Is the CCSD density matrix that of any state? BrCCl with Cl–C–Br at 180°, (10e, 8o)

The model geometry is Cs, with these bond lengths in Å: C–Cl 1.71; C–Br 1.89. Angle: Br–C–Cl 110°. From there the angle Cl–C–Br is set to 180°. H is the Coulomb Hamiltonian of 10 electrons in the 8 natural orbitals of a ¹A′ CASSCF/cc-pVDZ solution, with 24 inner orbitals (19 a′, 5 a″) kept full. This finite model is defined by its integrals in double precision, and its lower bounds say nothing about the continuum.

Orbitals (Cs labels; main atomic weights):
1 (a″): nonbonding π; Br 4p 50%, Cl 3p 50%
2 (a″): π(C–Cl, C–Br); Br 4p 42%, Cl 3p 41%
3 (a′): σ(C–Cl, C–Br); C 2s 47%, Cl 3p 36%
4 (a′): σ(C–Cl, C–Br); Br 4p 39%, C 2p 36%
5 (a′): C 2pπ
6 (a″): π*(C–Cl, C–Br); C 2p 81%, Cl 3p 10%
7 (a′): σ*(C–Cl, C–Br); C 2s 43%, Br 4p 31%
8 (a′): σ*(C–Cl, C–Br); C 2p 53%, Cl 3p 20%

The determinant Φ with occupations |22222000⟩ lies at −3069.5147 hartree. E is H's lowest singlet eigenvalue, in millihartree (mEh) from there, and −E will be called the correlation energy. Which positivity conditions do the CCSD moments break, and does that take the CCSD energy below E?

Energy bounds are rounded outwards (lower ones down, upper ones up), and the Hartree–Fock, MP2, CCSD and CCSD(T) energies towards E. The bounds' gaps, and the percentages that follow, come from the printed numbers.

⟨H⟩ is linear in the one- and two-electron density matrices (the moments), so its minimum under conditions that every state obeys is a lower bound, here certified in interval arithmetic. The minimizing moments are called the optimum. With annihilators a, occupations n = a†a and their total N, ⟨B†B⟩ ≥ 0 for any linear combination B of monomials aa (D), a†a† (Q) or a†a (G). For aaa (T1) or a†aa (T2), the three-electron terms cancel in ⟨B†B + BB†⟩ ≥ 0. The moments are spin-invariant, and obey the sum rules ⟨X(N − 10)⟩ = ⟨XS_z⟩ = 0 for X = 1 or a†a.

Full CI (606 ¹A′ functions) gives a state Ψ with the leading weights |22222000⟩ 0.859, |22220200⟩ 0.050, |22220020⟩ 0.040, |22112011⟩ 0.0070, |21122110⟩ 0.0062, |12212110⟩ 0.0057. Another singlet lies only about 15 mEh higher, so an optimum may resemble a mixture of states more than Ψ. Ψ proves E ≤ −79.556 and is numerically exact, so a lower bound's gap to that is its own slack. MP2, CCSD (iterated from the CISD amplitudes) and CCSD(T) are floating-point values for the same H, on the restricted Hartree–Fock solution that Φ relaxes to. Its HOMO–LUMO gap is 0.39 hartree. In mEh from Φ, it lies at −3.983, MP2 at −53.311, CCSD at −75.179 and CCSD(T) at −77.277.

The CCSD moments are symmetrized matrix elements between its left (Λ) and right states. They obey the sum rules and give its energy, but since the two states differ, squares need not be positive. Like the optima, they are uncertified. In this selection, n with no arrow counts both spins, and S is an orbital's spin.
rounded mean of | Ψ | CCSD | DQG+T1+T2 | DQG
n₁ | 1.988 | 1.992 | 1.987 | 1.981
n₂ | 1.976 | 1.984 | 1.975 | 1.965
n₃ | 1.974 | 1.976 | 1.973 | 1.949
n₄ | 1.962 | 1.964 | 1.960 | 1.951
n₅ | 1.804 | 1.836 | 1.792 | 1.715
n₆ | 0.141 | 0.143 | 0.146 | 0.173
n₇ | 0.129 | 0.082 | 0.140 | 0.228
n₈ | 0.026 | 0.024 | 0.028 | 0.038
a†₆↑a†₆↓a₅↓a₅↑ | −0.214 | −0.230 | −0.210 | −0.070
a†₇↑a†₇↓a₅↓a₅↑ | −0.189 | −0.143 | −0.195 | −0.269
a†₇↑a†₇↓a₄↓a₄↑ | −0.068 | −0.071 | −0.068 | −0.062
S₂·S₆ | −0.011 | −0.008 | −0.011 | −0.014
S₃·S₇ | −0.009 | −0.008 | −0.009 | −0.003

An eigenvalue is the least value of a condition's mean square over B with coefficients of norm 1. For the CCSD moments:
condition | eigenvalue | its operator B
D | −0.00004 | 0.97 a₈↓a₈↑ − 0.20 a₇↓a₇↑ + …
Q | −0.00021 | 0.61 a†₃↑a†₃↓ + 0.54 a†₄↑a†₄↓ + 0.46 a†₂↑a†₂↓ + 0.26 a†₁↑a†₁↓ − 0.19 a†₅↑a†₅↓ + …
G | −0.00011 | 0.66 a†₂↑a₆↓ + 0.64 a†₃↑a₇↓ + 0.33 a†₄↑a₈↓ + 0.18 a†₄↑a₇↓ + …
T1 | −0.00001 | 0.85 a₆↓a₆↑a₅↑ − 0.53 a₇↓a₇↑a₅↑ + …
T2 | −0.00032 | 0.83 n₅↓a₅↑ + 0.28 a†₅↓a₆↓a₆↑ − 0.19 n₆↑a₅↑ − 0.19 n₆↓a₅↑ + 0.16 a†₅↓a₇↓a₇↑ + …

CCSD violates Q, for example on orbitals 2 [π(C–Cl, C–Br)], 5 [C 2pπ] and 6 [π*(C–Cl, C–Br)]. Take B₁ = a†₅↓a†₆↑ and B₂ = a†₂↑a†₅↓.
rounded mean of | Ψ | CCSD
B₁†B₁ = (1−n₅↓)(1−n₆↑) = 1 − n₅↓ − n₆↑ + n₅↓n₆↑ | 0.042539 | 0.022788
B₂†B₂ = (1−n₂↑)(1−n₅↓) = 1 − n₂↑ − n₅↓ + n₂↑n₅↓ | 0.002157 | 0.000012
B₁†B₂ = (1 − n₅↓)a†₂↑a₆↑ | 0.006747 | −0.000889
In the last column the cross term's size exceeds the Cauchy–Schwarz limit √(0.022788×0.000012) = 0.000523. For B = B₁ + 17B₂, ⟨B†B⟩ = 0.022788 + 289×0.000012 − 34×0.000889 = −0.003970, against 0.895310 in Ψ.

CCSD violates G, for example on orbitals 2 [π(C–Cl, C–Br)], 3 [σ(C–Cl, C–Br)], 6 [π*(C–Cl, C–Br)] and 7 [σ*(C–Cl, C–Br)]. Take B₁ = a†₆↑a₂↓, B₂ = a†₃↑a₇↓ and B₃ = a†₂↑a₆↓.
rounded mean of | Ψ | CCSD
B₁†B₁ = n₂↓(1−n₆↑) = n₂↓ − n₂↓n₆↑ | 0.921172 | 0.922491
B₂†B₂ = (1−n₃↑)n₇↓ = n₇↓ − n₃↑n₇↓ | 0.003377 | 0.003003
B₃†B₃ = (1−n₂↑)n₆↓ = n₆↓ − n₂↑n₆↓ | 0.003695 | 0.002195
B₁†B₂ = a†₂↓a₆↑a†₃↑a₇↓ = a†₂↓a†₃↑a₇↓a₆↑ | −0.014026 | −0.013477
B₁†B₃ = a†₂↓a₆↑a†₂↑a₆↓ = −a†₂↑a†₂↓a₆↓a₆↑ | 0.050540 | 0.042845
B₂†B₃ = a†₇↓a₃↑a†₂↑a₆↓ = −a†₂↑a†₇↓a₆↓a₃↑ | −0.001529 | −0.001446
For B = B₁ − 6B₂ − 22B₃, the last column gives ⟨B†B⟩ = 0.922491 + 36×0.003003 + 484×0.002195 + 12×0.013477 − 44×0.042845 − 264×0.001446 = −0.012221, against 0.372020 in Ψ.

The lower bounds L are:
conditions | L | gap over −E | seconds
DQ | −382.698 | 381% | 0.4
DQG | −96.766 | 22% | 0.8
DQG+T1 | −90.603 | 14% | 1.5
DQG+T1+T2 | −80.751 | 1.5% | 10
Each comes with an identity ⟨H⟩ − L = a sum of squares, which holds for any moments that obey the sum rules. Split by condition, the certificates found give, in mEh:
certificate | moments | D | Q | G | T1 | T2 | rounding | ⟨H⟩ − L
DQ | Ψ | 41.440 | 261.701 | – | – | – | 0.001 | 303.142
DQ | CCSD | 39.082 | 268.436 | – | – | – | 0.001 | 307.519
DQG | Ψ | 1.202 | 4.781 | 11.226 | – | – | 0.001 | 17.210
DQG | CCSD | 1.400 | 5.863 | 14.323 | – | – | 0.001 | 21.587
DQG+T1 | Ψ | 0.214 | 2.252 | 5.062 | 3.518 | – | 0.001 | 11.047
DQG+T1 | CCSD | 0.226 | 2.838 | 7.774 | 4.584 | – | 0.002 | 15.424
DQG+T1+T2 | Ψ | 0.004 | 0.031 | 0.206 | 0.085 | 0.867 | 0.002 | 1.195
DQG+T1+T2 | CCSD | 0.004 | 0.170 | 0.984 | 0.179 | 4.235 | 0.000 | 5.572

CCSD is at least 4.377 mEh above E (about 5.5% of −E), although no state has its moments. CCSD(T) is at least 2.279 mEh above E (about 2.9% of −E). MP2 is at least 26.245 mEh above E (about 33% of −E).